Certified bond orders and spin densities of an acyclic C₁₀H₁₂ non-Kekulé diradical in the Hubbard model

The molecule is C₁₀H₁₂, with the SMILES [CH2]C(=C)C(=CC=C)C([CH2])=C. Its 10 carbons, numbered in that order, have one π orbital each, and the nine bonds are 1–2–3, 4–5–6–7, 8–9, 2–4, 4–8 and 8–10. The Hamiltonian is H = −t Σ hᵢⱼ + U Σ nᵢ↑nᵢ↓, where hᵢⱼ = Σσ (c†ᵢσ cⱼσ + h.c.) hops along a bond. Here t = 1 and U = 4, so energies are in units of t.

Consider the lowest state of this finite lattice model with 10 π electrons and total spin S = Sᶻ = 1, or the equal mixture if there are several. We bound its expectation values of 12 local operators X, such as h₆₇, Sᶻ₁, n₁↑n₁↓ and S₆·S₇. A bond's order is ⟨hᵢⱼ⟩/2.

Bounds are rounded outwards (lower ones down, upper ones up). Ratios and percentages come from the printed numbers.

The Hückel levels are ±2.189, ±1.414 (twice), ±0.457 and 0 (twice), so 10 free electrons leave an open shell, with two in the two orbitals at 0. A Lanczos vector of spin 1 over 44,100 determinants shows that the lowest triplet has ⟨H⟩ ≤ −5.0124, against −4.1618 for the best determinant found, a correlation energy of 0.8506. So that triplet's ⟨X⟩ lies between the least and greatest values over all moments that obey its ceiling on ⟨H⟩, make ⟨A†B⟩ a positive semidefinite matrix, and have ⟨A†Z⟩ = 0 for Z = Σnᵢ − 10 and the total Sᶻ − 1 and S⁺. They are also invariant under particle–hole conjugation and the eight permutations of the atoms that preserve H. A and B run over 1, cᵢσ, nᵢ, nᵢ↑nᵢ↓, cᵢ↑cᵢ↓ and the spins Sᵢ and the families below, together with adjoints, spin-rotated images and i ↔ j.

level | added | moments | ⟨H⟩ ≥ | room under the ceiling | room/correlation energy | seconds for all X
1 | nᵢ↓cᵢ↑ on the 10 atoms | 215 | −5.7179 | 0.7055 | 83% | 1.7
2 | Sᶻᵢcⱼ↑ + S⁻ᵢcⱼ↓ on the 9 bonds | 374 | −5.2441 | 0.2317 | 27% | 4.4
3 | Sᶻᵢcₖ↑ + S⁻ᵢcₖ↓ on the 11 pairs i, k two bonds apart; c†ⱼ↓cᵢ↑cᵢ↓ on the 9 bonds; nᵢcⱼ↑ on the 9 bonds | 1288 | −5.0857 | 0.0733 | 8.6% | 44
4 | stationarity conditions, ⟨[H, A†B]⟩ = 0, true of any eigenstate, for A and B of the form cᵢ↑ or nᵢ↓cᵢ↑ | 1288 | −5.0730 | 0.0606 | 7.1% | 61

Each end of each interval on ⟨X⟩ has its own verified certificate.

X | free electrons | level 1 | level 2 | level 3 | level 4 | symmetry-averaged trial state
h₁₂ | 1.302 | [0.50, 1.34] | [0.69, 1.20] | [0.826, 1.107] | [0.913, 1.019] | 0.988
h₂₄ | 0.756 | [0.10, 1.30] | [0.32, 1.11] | [0.460, 0.920] | [0.534, 0.807] | 0.651
h₄₅ | 1.512 | [−0.21, 1.77] | [0.39, 1.58] | [0.748, 1.433] | [0.884, 1.284] | 1.132
h₅₆ | 0.980 | [−0.15, 1.84] | [0.25, 1.50] | [0.432, 1.202] | [0.551, 1.035] | 0.759
h₆₇ | 1.736 | [−0.17, 1.93] | [0.50, 1.73] | [0.822, 1.560] | [0.992, 1.370] | 1.273
h₆₇ − h₂₄ | 0.980 | [−1.11, 1.46] | [−0.37, 1.17] | [0.037, 0.960] | [0.244, 0.782] | 0.622
Sᶻ₁ | 0.250 | [−0.09, 0.39] | [0.07, 0.38] | [0.197, 0.368] | [0.216, 0.356] | 0.319
Sᶻ₂ | 0.000 | [−0.29, 0.31] | [−0.28, 0.16] | [−0.236, 0.030] | [−0.187, −0.020] | −0.122
n₁↑n₁↓ | 0.187 | [0.008, 0.119] | [0.025, 0.094] | [0.0382, 0.0777] | [0.0509, 0.0605] | 0.0566
n₂↑n₂↓ | 0.250 | [0.04, 0.25] | [0.068, 0.178] | [0.0884, 0.1514] | [0.1132, 0.1269] | 0.1195
S₂·S₄ | −0.054 | [−0.69, 0.69] | [−0.39, 0.05] | [−0.260, −0.043] | [−0.238, −0.058] | −0.134
S₆·S₇ | −0.283 | [−0.74, 0.74] | [−0.68, −0.11] | [−0.622, −0.314] | [−0.584, −0.358] | −0.524

Level 1 proves that the interaction lowers ⟨n₁↑n₁↓⟩. Level 3 proves that bond 6–7 has a higher order than 2–4 and that the interaction lowers ⟨S₆·S₇⟩. Level 4 proves that the spin density on atom 2 is negative. Subtracting level 4's intervals of h₆₇ and h₂₄ would give [0.185, 0.836], 1.21 times as wide as bounding the difference itself. Stationarity narrows the intervals by 17% for S₂·S₄ up to 78% for n₂↑n₂↓.

A worse trial state raises the ceiling. At level 3 the interval for h₂₄ then grows like this:

ceiling raised by | room | interval | width/√room
0 | 0.0733 | [0.460, 0.920] | 1.7
0.07 | 0.1433 | [0.366, 1.002] | 1.7
0.2 | 0.2733 | [0.241, 1.103] | 1.6
1 | 1.0733 | [−0.180, 1.353] | 1.5

From the first row to the third, the width goes as the room to the power 0.48, near the ½ expected if the least energy at fixed ⟨X⟩ is quadratic in ⟨X⟩.